Nine protons and eleven neutrons in the 0h11/2 shell with a schematic force: bounds on the lowest I = 2, T = 1 level

Nine protons and eleven neutrons occupy one j = 11/2 orbit, a finite basis of 24 states. In MeV,
H = −2 n₀ − 2 n₁ + n₂ + 3 n₃ + n₄ + 2 n₅ − 3 n₆ + n₈ − 3 n₁₀ + 3 n₁₁,
where n_J counts the pairs of angular momentum J = 0, …, 11 (isospin 1 for even J, 0 for odd). Bound E, the lowest of the five levels with total spin I = 2 and isospin T = 1.

Bounds are rounded outwards (lower ones down, upper ones up), and the certificate's collected terms down. Gaps and percentages come from the printed numbers.

⟨H⟩ depends only on the mean n_J ≥ 0, so minimizing it under any conditions that every state obeys bounds E from below. There are 20·19/2 = 190 pairs, so E ≥ 190·(−3) = −570. Written as a sum over pairs, T² fixes Y = n₀ + n₂ + n₄ + n₆ + n₈ + n₁₀ at T(T + 1)/2 + 3·20·18/8 = 136. Likewise I² fixes X = 2 n₁ + 6 n₂ + 12 n₃ + 20 n₄ + 30 n₅ + 42 n₆ + 56 n₇ + 72 n₈ + 90 n₉ + 110 n₁₀ + 132 n₁₁ at I(I + 1) + 20·18·j(j + 1) = 6 + 12870 = 12876. These sum rules give −516.00, at n₁ = 54, n₆ = 548/17 and n₁₀ ≈ 103.76.

The square of the rank-k multipole operator (k = 2, …, 11) can't be negative. Recoupled into pairs, it is G_k = 20 + 2 Σ R_k(J) n_J ≥ 0, with R_k(J) = −12(−1)^J{11/2 11/2 J; 11/2 11/2 k} (a 6j symbol). The isovector one (k ≥ 1) is G′_k = 60 + 2 (Σ_(J even) − 3 Σ_(J odd)) R_k(J) n_J ≥ 0. The four holes form pairs too. In a channel of w = 2J + 1 (singlet) or 3(2J + 1) (triplet) states, reordering the operators counts h_J = n_J + w(1 − 2·20/24) ≥ 0 of them, so n₀ ≥ 2, n₁ ≥ 2, n₂ ≥ 10, n₃ ≥ 14/3, n₄ ≥ 18, n₅ ≥ 22/3, n₆ ≥ 26, n₇ ≥ 10, n₈ ≥ 34, n₉ ≥ 38/3, n₁₀ ≥ 42 and n₁₁ ≥ 46/3. The SO(5) quasi-spin Casimir gives n₀ = [(20 − v)(10 − v)/4 + t(t + 1) − 2]/12 at seniority v and reduced isospin t. State counting allows (v, t) = (2, 1) and (4, 1), with n₀ = 3 and 2, so n₀ ≤ 3.

Of these 34 inequalities the minimum violates 19. Each step imposes the violated one that raises the bound most. Only the closest runners-up are named, and bounds come from the unrounded minima.
1. G₅ = 20 − (14586 n₀ + 8466 n₁ − 102 n₂ − 5950 n₃ − 5695 n₄ − 307 n₅ + 4953 n₆ + 4269 n₇ − 2445 n₈ − 5625 n₉ + 4851 n₁₀ − 1089 n₁₁)/7293 is −134 there. Imposing G₅ ≥ 0 gives E ≥ −325.41, at n₄ ≈ 20.65, n₆ ≈ 74.79, n₉ = 54 and n₁₀ ≈ 40.56. In its place, n₈ ≥ 34 would give −380.00, G′₄ (which was −278) would give −403.15 and G′₁₁ (which was −216) would give −429.90.
2. Imposing n₁₁ ≥ 46/3 gives E ≥ −253.00, at n₄ ≈ 27.25, n₆ ≈ 75.52, n₉ = 116/3, n₁₀ ≈ 33.23 and n₁₁ = 46/3. In its place, G₁₀ (which was −24) would give −271.88, G′₅ (which was −127) would give −272.54 and n₈ ≥ 34 would give −276.23.
3. G₁₀ = 20 + (58786 n₀ − 31654 n₁ − 3230 n₂ + 25194 n₃ − 28101 n₄ + 19551 n₅ − 9709 n₆ + 3535 n₇ − 931 n₈ + 169 n₉ − 19 n₁₀ + n₁₁)/29393 is −30.8 there. Imposing G₁₀ ≥ 0 gives E ≥ −184.77, at n₀ ≈ 14.89, n₄ ≈ 40.59, n₆ ≈ 33.79, n₉ = 116/3, n₁₀ ≈ 46.74 and n₁₁ = 46/3. In its place, G₉ (which was −40) would give −204.34.
4. G′₅ = 60 − (14586 n₀ − 25398 n₁ − 102 n₂ + 17850 n₃ − 5695 n₄ + 921 n₅ + 4953 n₆ − 12807 n₇ − 2445 n₈ + 16875 n₉ + 4851 n₁₀ + 3267 n₁₁)/7293 is −88.5 there. Imposing G′₅ ≥ 0 gives E ≥ −117.50, at n₀ ≈ 16.45, n₄ ≈ 57.01, n₆ ≈ 1.36, n₇ ≈ 16.30, n₉ ≈ 22.37, n₁₀ ≈ 61.17 and n₁₁ = 46/3. In its place, n₇ ≥ 10 would give −143.50.
5. Imposing n₂ ≥ 10 gives E ≥ −110.88, at n₀ ≈ 13.34, n₂ = 10, n₄ ≈ 49.44, n₆ ≈ 1.12, n₇ ≈ 16.30, n₉ ≈ 22.37, n₁₀ ≈ 62.09 and n₁₁ = 46/3. In its place, n₀ ≤ 3 would give −113.01.
6. G′₄ = 60 + (6006 n₀ − 12978 n₁ + 1614 n₂ + 3174 n₃ − 2593 n₄ + 7035 n₅ − 525 n₆ − 4977 n₇ + 2373 n₈ − 999 n₉ − 2871 n₁₀ − 3267 n₁₁)/3003 is −61.3 there. Imposing G′₄ ≥ 0 gives E ≥ −106.84, at n₀ ≈ 4.69, n₂ = 10, n₄ ≈ 17.54, n₆ ≈ 37.74, n₇ ≈ 16.30, n₈ ≈ 35.08, n₉ ≈ 22.37, n₁₀ ≈ 30.95 and n₁₁ = 46/3. In its place, n₈ ≥ 34 would give −106.97.
7. Imposing n₃ ≥ 14/3 gives E ≥ −105.90, at n₀ ≈ 1.84, n₂ = 10, n₃ = 14/3, n₄ ≈ 14.82, n₆ ≈ 40.43, n₇ ≈ 16.45, n₈ ≈ 35.25, n₉ ≈ 17.55, n₁₀ ≈ 33.67 and n₁₁ = 46/3. In its place, G₁₁ (which was −9.6) would give −105.93.
8. Imposing n₁ ≥ 2 gives E ≥ −105.01, at n₀ ≈ 2.26, n₁ = 2, n₂ = 10, n₃ = 14/3, n₄ ≈ 13.51, n₆ ≈ 38.96, n₇ ≈ 13.60, n₈ ≈ 37.67, n₉ ≈ 18.40, n₁₀ ≈ 33.60 and n₁₁ = 46/3. In its place, n₀ ≥ 2 would give −105.56.
9. Imposing n₅ ≥ 22/3 gives E ≥ −104.81, at n₀ ≈ 2.08, n₁ = 2, n₂ = 10, n₃ = 14/3, n₄ ≈ 20.78, n₅ = 22/3, n₆ ≈ 31.18, n₇ ≈ 9.66, n₈ ≈ 26.83, n₉ ≈ 15.00, n₁₀ ≈ 45.12 and n₁₁ = 46/3. In its place, G₉ (which was −10) would give −104.82.
10. Imposing n₇ ≥ 10 gives E ≥ −103.36, at n₀ ≈ 2.00, n₁ = 2, n₂ = 10, n₃ = 14/3, n₄ ≈ 20.68, n₅ = 22/3, n₆ ≈ 31.02, n₇ = 10, n₈ ≈ 27.32, n₉ = 44/3, n₁₀ ≈ 44.99 and n₁₁ = 46/3. In its place, n₈ ≥ 34 would give −103.99.
11. Imposing n₈ ≥ 34 gives E ≥ −102.59, at n₀ ≈ 0.349, n₁ = 2, n₂ = 10, n₃ = 14/3, n₄ ≈ 14.60, n₅ = 22/3, n₆ ≈ 38.00, n₇ = 10, n₈ = 34, n₉ = 44/3, n₁₀ ≈ 39.06 and n₁₁ = 46/3. In its place, G₄ (which was −7.1) would give −102.90.
12. Imposing n₄ ≥ 18 gives E ≥ −91.43, at n₀ ≈ 1.513, n₁ ≈ 3.805, n₂ = 10, n₃ = 14/3, n₄ = 18, n₅ = 22/3, n₆ ≈ 29.277, n₇ = 10, n₈ = 34, n₉ ≈ 12.862, n₁₀ ≈ 43.211 and n₁₁ = 46/3. In its place, G₈ (which was −8.2) would give −93.74.
13. Imposing n₀ ≥ 2 gives E ≥ −90.28, at n₀ = 2, n₁ ≈ 3.47, n₂ = 10, n₃ = 14/3, n₄ = 18, n₅ = 22/3, n₆ ≈ 28.92, n₇ = 10, n₈ = 34, n₉ ≈ 13.20, n₁₀ ≈ 43.08 and n₁₁ = 46/3. In its place, G′₂ (which was −0.25) would give −91.38.
Now all 34 hold, and G₁₀, G′₅, G′₄ and n₁ ≥ 2 are no longer tight. For a certificate, subtract the conditions with rounded multipliers, collect terms, and give all 190 pairs the lowest coefficient:
H ≥ H − 1.04492 G₅ − 3.65893 h₁₁ − 3.268 h₂ − 2.93667 h₃ − 2.74905 h₅ − 1.41027 h₇ − 2.94649 h₈ − 2.46966 h₄ − 2.37116 h₀ + 1.49473 (Y − 136) + 0.000214915 (X − 12876)
≥ 59.17838 − 0.78659 n₀ − 0.78659 n₁ − 0.78660 n₂ − 0.78659 n₃ − 0.78660 n₄ − 0.78659 n₅ − 0.78660 n₆ − 0.78659 n₇ − 0.78660 n₈ − 0.78660 n₉ − 0.78660 n₁₀ − 0.78659 n₁₁
≥ 59.17838 − 190·0.78660 ≥ −90.28.
Leaving out one group at a time, the linear program falls to −112.85 without the hole pairs and to −91.25 without the odd-rank G_k, and can spare seniority, the G′_k or the even-rank G_k.

Trial states in this sector bound E from above. One of greatest G₂, with n_J ≈ 2.28, 2.23, 11.48, 5.28, 19.09, 7.47, 26.16, 10.01, 34.01, 12.67, 43.00, 16.33, gives E ≤ −72.11. The best I = 2, T = 1 vector in 151 determinants (0.4 s), with n_J ≈ 2.13, 2.51, 10.64, 4.67, 18.64, 8.07, 27.33, 10.01, 34.27, 13.39, 42.99, 15.35, gives E ≤ −80.48. The best vector's excess of 9.80 MeV over −90.28 comes from the certificate's terms (multiplier times value in the unrounded state), led by 1.04492·2.78 for G₅ (30%), 3.268·0.643 for h₂ (21%), 2.74905·0.735 for h₅ (21%), 2.46966·0.639 for h₄ (16%) and 2.94649·0.272 for h₈ (8%).

For O of the form a†a†a† (T1) or a†a†a (T2), the three-body terms of O†O + OO† ≥ 0 cancel, which leaves 61 matrix conditions on the n_J, of size ≤ 12. Step 13 violates ten, above all T2 at rank 7/2 and isospin 1/2. With all 61, a minimum (uncertified) has n_J ≈ 2.00, 2.85, 10.02, 4.67, 18.00, 7.33, 29.69, 10.00, 34.00, 13.82, 42.29, 15.33.
conditions | E ≥ | gap | time
sum rules | −516.00 | 12660% | <1 ms
linear program | −90.28 | 285% | 9 ms
+ T1 | −90.28 | 285% | 50 ms
+ T2 | −88.96 | 247% | 0.2 s
Gaps to the upper bound are shares of the 3.44 MeV of binding below −77.04, the mean energy of all T = 1 states. So −88.96 ≤ E ≤ −80.48 MeV, with the lower bound from the T2 row, whose own certificate isn't printed.

Adding ⟨H⟩ ≤ −80.48 and extremizing each n_J encloses its mean in the true lowest state.
J | linear program | + T1, T2
0 | 2.00 to 3.00 | 2.00 to 3.00
1 | 2.00 to 4.00 | 2.00 to 3.72
2 | 10.00 to 12.06 | 10.00 to 11.94
3 | 4.66 to 6.67 | 4.66 to 6.50
4 | 18.00 to 20.37 | 18.00 to 20.19
5 | 7.33 to 9.34 | 7.33 to 9.34
6 | 26.00 to 30.00 | 26.00 to 30.00
7 | 10.00 to 12.00 | 10.00 to 12.00
8 | 34.00 to 36.58 | 34.00 to 36.45
9 | 12.66 to 14.67 | 12.66 to 14.66
10 | 42.00 to 44.27 | 42.00 to 44.19
11 | 15.33 to 16.77 | 15.33 to 16.65